Density-matrix conditions for [5]dendralene in the Hubbard model

The molecule is C₁₀H₁₂, with the SMILES C=CC(=C)C(=C)C(=C)C=C. Its 10 carbons, numbered in that order, have one π orbital each, and the nine bonds are 1–2–3–4, 5–6, 7–8, 9–10, 3–5, 5–7 and 7–9. The Hamiltonian is H = −Σ tᵢⱼhᵢⱼ + U Σ nᵢ↑nᵢ↓, where hᵢⱼ = Σσ (c†ᵢσ cⱼσ + h.c.) hops along a bond. The hopping tᵢⱼ is 0.9 on 2–3, 3–5, 5–7 and 7–9, and 1.1 on the other bonds, with U = 4.

We bound E₀, the lowest energy of this finite lattice model with 10 π electrons and any spin, by minimizing ⟨H⟩ under conditions that every two-electron density matrix obeys. The dual solutions are verified in interval arithmetic.

Bounds are rounded outwards (lower ones down, upper ones up, after a tiny safety margin that can shift even round values). Gaps, gains and their percentages come from the printed numbers.

The Hückel levels are ±2.128, ±1.638, ±1.100, ±0.738 and ±0.569, so 10 free electrons close a shell below a gap of 1.138. The best determinant found, which breaks spin symmetry with |n↑ − n↓| up to 0.85, gives E₀ ≤ −4.347 and a Lanczos vector of spin 0 over 63,504 determinants gives E₀ ≤ −5.740, a correlation energy of 1.393.

Averaged over spin rotations and the symmetry (1↔10, 2↔9, 3↔7, 4↔8), the one- and two-electron density matrices have 1358 distinct entries, which fix ⟨H⟩ and are tied by ⟨Σnᵢ⟩ = 10 and ⟨c†c(Σnᵢ − 10)⟩ = 0. Condition D asks for ⟨A†A⟩ ≥ 0 for every combination A of products cc, which gives blocks of 55 singlet and 45 triplet pairs. Alone, it lets all 45 electron pairs take the ground state of two electrons with the one-body terms divided by 9. That energy is at least −0.4235 for a singlet and −0.4185 for a triplet, so E₀ ≥ 45×(−0.4235) = −19.0575. This puts 7.82 electrons in one orbital.

Q does the same for c†c†, and G for c†c less a constant, with 100 charge and 100 spin operators. T1 and T2 ask for ⟨A†A + AA†⟩ ≥ 0 with A made of ccc or of c†cc, in which three-electron terms cancel. Here their terms lie on at most two atoms or on one of the 11 connected triples. Symmetry splits the blocks further.

conditions | largest block | seconds | E₀ ≥ | gap/correlation energy
DQ | 31 | 2.6 | −8.471 | 196%
DG | 52 | 7.7 | −5.967 | 16%
DQG | 52 | 9.7 | −5.923 | 13%
DQG + T1 | 57 | 12 | −5.831 | 6.5%
DQG + T2 terms within a bond | 52 | 10 | −5.923 | 13%
DQG + T2 terms on any two atoms | 144 | 14 | −5.793 | 3.8%
DQG + T1 + T2 | 177 | 20 | −5.772 | 2.3%

The optima found violate the missing conditions by these lowest eigenvalues, for A with a unit vector of coefficients over distinct products of spin orbitals.

optimum | Q (singlet, triplet) | G (charge, spin) | T1 (spin ½, 3/2) | T2 (spin ½, 3/2)
D | −3.8, −3.8 | −14, −31 | −3.1, −2.4 | −18, −18
DQ | imposed | −0.69, −0.69 | −0.13, −0.071 | −0.73, −0.62
DG | −0.060, −0.0090 | imposed | −0.030, −0.0091 | −0.045, −0.030
DQG | imposed | imposed | −0.020, −0.0057 | −0.029, −0.022
DQG + T1 | imposed | imposed | imposed | −0.032, −0.017

A most violated T2 operator at the DQG optimum has 3%, 77% and 20% of its weight on one, two and three atoms. Of the 0.151 that T1 and T2 gain together, T1 alone brings 61% and T2 within bonds 0%. Taking one block out of DQG lowers its unrounded bound by 0.234 for G's spin block, 0.106 for G's charge block, 0.041 for D's singlets and 0.041 for Q's singlets, and by under 0.001 for D's triplets or Q's triplets. Some of the uncertified optimal moments compare with the symmetry-averaged trial state's as follows.

moment | DQ | DQG | all five | trial state
⟨n₁↑n₁↓⟩ | 0.050 | 0.081 | 0.084 | 0.083
⟨n₂↑n₂↓⟩ | 0.050 | 0.096 | 0.099 | 0.099
⟨n₃↑n₃↓⟩ | 0.053 | 0.105 | 0.113 | 0.113
⟨n₄↑n₄↓⟩ | 0.053 | 0.077 | 0.083 | 0.084
⟨n₅↑n₅↓⟩ | 0.053 | 0.105 | 0.113 | 0.113
⟨h₁₂⟩ | 1.640 | 1.381 | 1.417 | 1.427
⟨h₂₃⟩ | 0.494 | 0.625 | 0.554 | 0.530
⟨h₃₄⟩ | 1.568 | 1.282 | 1.349 | 1.372
⟨h₃₅⟩ | 0.482 | 0.622 | 0.561 | 0.520
⟨h₅₆⟩ | 1.570 | 1.280 | 1.345 | 1.375
⟨S₁·S₂⟩ | −1.415 | −0.555 | −0.568 | −0.576
⟨S₂·S₃⟩ | −0.179 | −0.149 | −0.108 | −0.095
⟨S₃·S₄⟩ | −1.299 | −0.494 | −0.517 | −0.529
⟨S₃·S₅⟩ | −0.167 | −0.134 | −0.105 | −0.087
natural occupation 4 | 1.857 | 1.663 | 1.682 | 1.692
natural occupation 5 | 1.857 | 1.587 | 1.625 | 1.653
natural occupation 6 | 0.143 | 0.413 | 0.375 | 0.347
natural occupation 7 | 0.143 | 0.337 | 0.318 | 0.308

As U varies, the first three rungs give these lower bounds.

U | best determinant | trial spin | E₀ ≤ | DQ | DG | DQG | last gap/correlation energy
−4 | −24.347 | 0 | −25.740 | −180.001 | −25.982 | −25.923 | 13%
1 | −9.846 | 0 | −10.078 | −10.724 | −10.099 | −10.095 | 7.3%
2 | −7.360 | 0 | −8.257 | −9.757 | −8.336 | −8.317 | 6.7%
4 | −4.347 | 0 | −5.740 | −8.471 | −5.967 | −5.923 | 13%
8 | −2.284 | 0 | −3.329 | −6.918 | −3.662 | −3.631 | 29%
16 | −1.156 | 0 | −1.743 | −5.241 | −2.016 | −2.010 | 45%